Bottom of the lowest band, from local energies, in an orthorhombic lattice with space group P222₁

A particle in the infinite continuum has H = −∇² + V, where

V = 0.8 C₁ − 1.5 C₂ − 0.8 C₃ − C₄
C₁ = cos x
C₂ = sin x cos z
C₃ = cos y
C₄ = sin y sin z

The coordinates are the phases bᵢ·r of the cell's reciprocal basis, so ∇² = ∂x² + 1.5∂y² + 0.5∂z², with energies in units of ħ²b₁²/2m. Reciprocal vectors G = (h, j, l) have integer entries, and |G|² = h² + 1.5j² + 0.5l². Bound the least energy E₀, which is measured from V's mean.

Bounds are rounded outwards (lower ones down, upper ones up). Percentages come from the printed numbers.

Term by term V ≥ −(0.8×1 + 1.5×1 + 0.8×1 + 1×1) = −4.1, and subdividing the cell proves V ≥ v = −2.51. To improve on E₀ ≥ −2.51, write H = (∇ + ∇S)†·(∇ + ∇S) + ε, with S real and periodic. Here ε = V + ∇²S − |∇S|² is the local energy of exp(−S). The first term is nonnegative and annihilates exp(−S), so min ε ≤ E₀ ≤ max ε (Barta).

Build S from C₁, C₂, C₃ and C₄. Each symmetrized wave C below has −∇²C = tC, so its coefficient in ∇Cᵢ·∇Cⱼ is that in CᵢCⱼ times (tᵢ + tⱼ − t)/2.

wave | t | size at most
C₁ | 1 | 1
C₂ | 1.5 | 1
C₃ | 1.5 | 1
C₄ | 2 | 1
C₅ = cos 2z | 2 | 1
C₆ = cos x cos y | 2.5 | 1
C₇ = cos x sin y sin z | 3 | 1
C₈ = sin x cos y cos z | 3 | 1
C₉ = cos 2x | 4 | 1
C₁₀ = sin 2x cos z | 4.5 | 1
C₁₁ = sin x sin y sin 2z | 4.5 | 1
C₁₂ = cos 2x cos 2z | 6 | 1
C₁₃ = cos 2y | 6 | 1
C₁₄ = sin 2y sin z | 6.5 | 1
C₁₅ = cos 2y cos 2z | 8 | 1

C₁² = 1/2 + (1/2) C₉, so |∇C₁|² = 1/2 − (1/2) C₉
C₁C₂ = (1/2) C₁₀, so ∇C₁·∇C₂ = −(1/2) C₁₀
C₁C₃ = C₆, so ∇C₁·∇C₃ = 0
C₁C₄ = C₇, so ∇C₁·∇C₄ = 0
C₂² = 1/4 + (1/4) C₅ − (1/4) C₉ − (1/4) C₁₂, so |∇C₂|² = 3/8 + (1/8) C₅ + (1/8) C₉ + (3/8) C₁₂
C₂C₃ = C₈, so ∇C₂·∇C₃ = 0
C₂C₄ = (1/2) C₁₁, so ∇C₂·∇C₄ = −(1/4) C₁₁
C₃² = 1/2 + (1/2) C₁₃, so |∇C₃|² = 3/4 − (3/4) C₁₃
C₃C₄ = (1/2) C₁₄, so ∇C₃·∇C₄ = −(3/4) C₁₄
C₄² = 1/4 − (1/4) C₅ − (1/4) C₁₃ + (1/4) C₁₅, so |∇C₄|² = 1/2 − (1/4) C₅ + (1/4) C₁₃ − (1/2) C₁₅

For S = s₁C₁ + s₂C₂ + s₃C₃ + s₄C₄, ε has mean −0.5 s₁² − 0.375 s₂² − 0.75 s₃² − 0.5 s₄², and its terms include C₁ times 0.8 − s₁, C₂ times −1.5 − 1.5 s₂, C₃ times −0.8 − 1.5 s₃ and C₄ times −1 − 2 s₄.

The coefficients 0.8, −1, −8/15 and −0.5 would make ∇²S cancel V. Tuned for a term-by-term estimate, S = 0.35 C₁ − 0.7 C₂ − 0.29 C₃ − 0.5 C₄ gives
ε = −0.433075 + 0.45 C₁ − 0.45 C₂ − 0.365 C₃ + 0.00125 C₅ − 0.245 C₁₀ + 0.175 C₁₁ − 0.18375 C₁₂ + 0.000575 C₁₃ + 0.2175 C₁₄ + 0.125 C₁₅.
The waves add up to at most 2.2131 in size, so E₀ ≥ −2.647, which is no better than v.

Tuned for the true minimum, S = 0.41 C₁ − 0.61 C₂ − 0.35 C₃ − 0.33 C₄ gives
ε = −0.3699125 + 0.39 C₁ − 0.585 C₂ − 0.275 C₃ − 0.34 C₄ − 0.0192875 C₅ + 0.0375375 C₉ − 0.2501 C₁₀ + 0.10065 C₁₁ − 0.1395375 C₁₂ + 0.06465 C₁₃ + 0.17325 C₁₄ + 0.05445 C₁₅.
At (π, 0, 0), ε ≈ −1.037, and subdivision proves −1.096 ≤ ε ≤ 0.98 everywhere.

Since min ε is concave in S, it can be maximized numerically, and then proved by subdivision. The listed waves join S in order of their terms' sizes in the last ε above. The shortfall is measured from the upper end of −0.8060 ≤ E₀ ≤ −0.8059, which Ritz's method and a Schur complement give in 559 fully symmetric functions (the ground state is positive, so it has that symmetry).

waves in S | rounded coefficients of C₁, C₂, C₃, C₄ | E₀ ≥ | relative shortfall | time
C₁, C₂, C₃ and C₄ | 0.41, −0.60, −0.35, −0.32 | −1.094 | 36% | 82 ms
+ C₁₀, C₁₄ | 0.52, −0.69, −0.36, −0.35 | −1.027 | 27% | 0.1 s
+ C₁₁, C₁₂, C₁₃ | 0.51, −0.75, −0.43, −0.39 | −0.936 | 16% | 0.4 s
+ C₅, C₆, C₇, C₈, C₉, C₁₅ | 0.54, −0.77, −0.44, −0.40 | −0.887 | 10% | 0.8 s
+ 15 more from the previous row's ε | 0.59, −0.83, −0.47, −0.43 | −0.838 | 4.0% | 0.8 s

Add one wave to C₁, C₂, C₃ and C₄ and optimize again, for six of the eleven others. C₁₀ with a rounded coefficient of −0.026 gives E₀ ≥ −1.050 (removing 15% of the shortfall), C₁₃ with 0.012 gives −1.056 (13%) and C₁₅ with 0.0063 gives −1.072 (7.6%). C₁₁, C₁₂ and C₁₄ each remove little or nothing.

Second-order perturbation theory gives −0.8²×(1/2)/1 − 1.5²×(1/4)/1.5 − 0.8²×(1/2)/1.5 − 1²×(1/4)/2 ≈ −1.033, which is provably too low, by about 28% of |E₀|.